Two qubits with XY exchange, and two modes with transverse coupling

With Pauli matrices X, Y, Z and untruncated oscillators a and b, in units of a's quantum,
H = 0.5Z₁ + Z₂ − 0.25(X₁X₂ + Y₁Y₂) + a†a + 2b†b + (0.6X₁ + 0.3X₂)(a + a†) + 0.3(X₁ + X₂)(b + b†).
Bound the ground energy E from below, by sums of squares and by constraints on the ground state's moments.

Bounds are rounded outwards (lower ones down, upper ones up). Gaps and percentages come from the printed numbers, unless stated otherwise.

H is real and commutes with Z₁Z₂(−1)^(a†a + b†b). A Ritz state with up to 10 quanta gives E ≤ −1.9197371, which is S ≈ 0.420 below the uncoupled level at −1.500. Dropping the squares A†A with A = 0.6X₁ + 0.3X₂ + a and 2A†A with A = 0.15(X₁ + X₂) + b leaves −0.54 + 0.5Z₁ + Z₂ − 0.7X₁X₂ − 0.25Y₁Y₂, so E ≥ −2.1061, a gap of 0.44 S.

Any other squares A†A may be dropped too, if what remains acts on the qubits alone. Letting A combine a, a†, b, b† and qubit operators of the same symmetry gives −1.9451, closing 86% of that gap. Further terms in A, the best pair first, with the runners-up in brackets:
X₁X₂a and X₁X₂a†: −1.9257, 97% closed (in their place, the pair with Z₁a would reach about −1.9279 and that with Z₁Z₂a −1.9291).
iX₁Y₂b and iX₁Y₂b†: −1.9218, 99% closed (in their place, the pair with iX₁Y₂a would reach about −1.9218 and that with X₁X₂b −1.9226).
Z₂a and Z₂a†: −1.9212, 99% closed (in their place, the pair with iX₁Y₂a would reach about −1.9212 and that with X₁X₂b −1.9214).

Pruned and rounded, such a certificate is H = R + Σ Qᵢⱼvᵢ†vⱼ, with Q positive semidefinite and given by its lower triangle:
v = (X₁, X₂, iY₂, iY₁Z₂, iZ₁Y₂, a, a†, b, X₁X₂a, X₁X₂a†),
Q = [0.294; 0.083, 0.632; −0.089, −0.396, 0.437; 0.13, −0.023, −0.082, 0.104; −0.129, −0.022, 0.146, −0.114, 0.137; 0.277, 0.177, −0.172, 0.106, −0.113, 0.437; 0.058, 0.127, −0.172, 0.059, −0.085, 0.056, 0.082; 0.3, 0.3, 0, 0, 0, 0, 0, 2; 0.055, 0.367, −0.136, −0.025, 0.025, 0.066, 0.055, 0, 0.424; −0.059, −0.102, 0.136, −0.053, 0.072, −0.055, −0.066, 0, −0.056, 0.057].
Expanding reproduces H's terms with oscillators, for example:
X₁a: 0.277 + 0.058 + 0.367 − 0.102 = 0.6
X₂a: 0.055 − 0.059 + 0.177 + 0.127 = 0.3
X₁b: 0.3
X₂b: 0.3
a†a: 0.437 + 0.082 + 0.424 + 0.057 = 1
b†b: 2
iY₂a: 0.172 − 0.172 = 0
X₁Z₂a: 0.136 − 0.136 = 0
iY₁Z₂a: −0.106 + 0.059 − 0.025 + 0.072 = 0
iZ₁Y₂a: 0.025 − 0.053 + 0.113 − 0.085 = 0
What remains is R = −1.743 + 0.208(Z₁ + Z₂) − 0.056X₁X₂ + 0.054Y₁Y₂ + 0.216Z₁Z₂, whose lowest eigenvalue gives E ≥ −1.961. This short version closes 78% of the first gap.

Allowing every A that is linear in the oscillators is the same as minimizing ⟨H⟩ over moments of degree 2 with all ⟨A†A⟩ ≥ 0, and gives −1.919784. An eigenstate also has ⟨[H, O]⟩ = 0, which that optimum violates. Of the most violated cases, these four gain most, with shares from unrounded bounds:
[H, X₁X₂ab] = −0.3(X₁a + X₂a + X₁b) − 0.6X₂b − 3X₁X₂ab + 2iX₁Y₂ab + iY₁X₂ab has the mean −0.0021. Imposed alone, it closes 1.3% of what is left.
[H, X₁X₂a²] = −0.6X₁a − 1.2X₂a − 2X₁X₂a² + 2iX₁Y₂a² + iY₁X₂a² has the mean −0.0027. Imposed alone, it closes 1.2% of what is left.
[H, X₁X₂b†a] = 0.3(X₁a + X₂a − X₁b†) − 0.6X₂b† + X₁X₂b†a + 2iX₁Y₂b†a + iY₁X₂b†a has the mean 5.4e-4. Imposed alone, it closes under 1% of what is left.
[H, X₁X₂b²] = −0.6(X₁b + X₂b) − 4X₁X₂b² + 2iX₁Y₂b² + iY₁X₂b² has the mean 0.0017. Imposed alone, it closes under 1% of what is left.
A ground state has ⟨O†[H, O]⟩ ≥ 0 as well, since O cannot lower its energy. The cases that limit the fourth moments are
O = a²: ⟨1.2X₁a†²a + 0.6X₂a†²a + 2a†²a²⟩ ≤ 0.
O = ab: ⟨0.3(X₁a†b†a + X₂a†b†a + X₂a†b†b) + 0.6X₁a†b†b + 3a†b†ab⟩ ≤ 0.
O = b²: ⟨0.6(X₁b†²b + X₂b†²b) + 4b†²b²⟩ ≤ 0.

In the table O runs over the products whose commutator fits the degree, and ⟨Oᵢ†[H, Oⱼ]⟩ is a positive matrix. A row keeps the bound from a subset of its constraints if that came out higher.
constraints | moments | lower bound | gap/S | time
degree 2: squares | 65 | −1.919784 | 1.1e-4 | 20 ms
and [H, O] | 65 | −1.919763 | 6.2e-5 | 30 ms
and O†[H, O] | 65 | −1.919762 | 5.9e-5 | 70 ms
degree 4: squares alone | 291 | −1.919784 | 1.1e-4 | 0.2 s
and O†[H, O] for O = a², ab, b² | 291 | −1.919748 | 2.6e-5 | 0.2 s
and [H, O] | 291 | −1.9197405 | 8.1e-6 | 0.3 s
and O†[H, O] | 291 | −1.9197405* | 8.1e-6 | 1 s
*Proved, but the solver was too inaccurate to tell whether these constraints give more.
Squares of degree 4 alone gain nothing, as their quartic terms cannot cancel. The solver's residuals are bounded with the ground state's ‖aᵏψ‖ ≤ 0.9ᵏ and ‖bᵏψ‖ ≤ 0.3ᵏ, which follow from taking those powers for O. Maximizing ⟨H⟩ under the last row's constraints gives E ≤ −1.9197301 with no trial state.

With ⟨H⟩ held below the Ritz bound, the sixth row encloses these moments of the equal mixture of ground states:
moment | first row's optimum (uncertified) | proved
⟨Z₁⟩ | −0.634 | [−0.6347, −0.6345]
⟨Z₂⟩ | −0.851 | [−0.8511, −0.8510]
⟨X₁X₂⟩ | 0.389 | [0.3888, 0.3889]
⟨Y₁Y₂⟩ | −0.008 | [−0.0080, −0.0079]
⟨X₁a⟩ | −0.557 | [−0.5568, −0.5567]
⟨X₂a⟩ | −0.388 | [−0.3876, −0.3875]
⟨X₁b⟩ | −0.186 | [−0.1865, −0.1864]
⟨X₂b⟩ | −0.155 | [−0.1551, −0.1550]
⟨a²⟩ | 0.451 | [0.4502, 0.4504]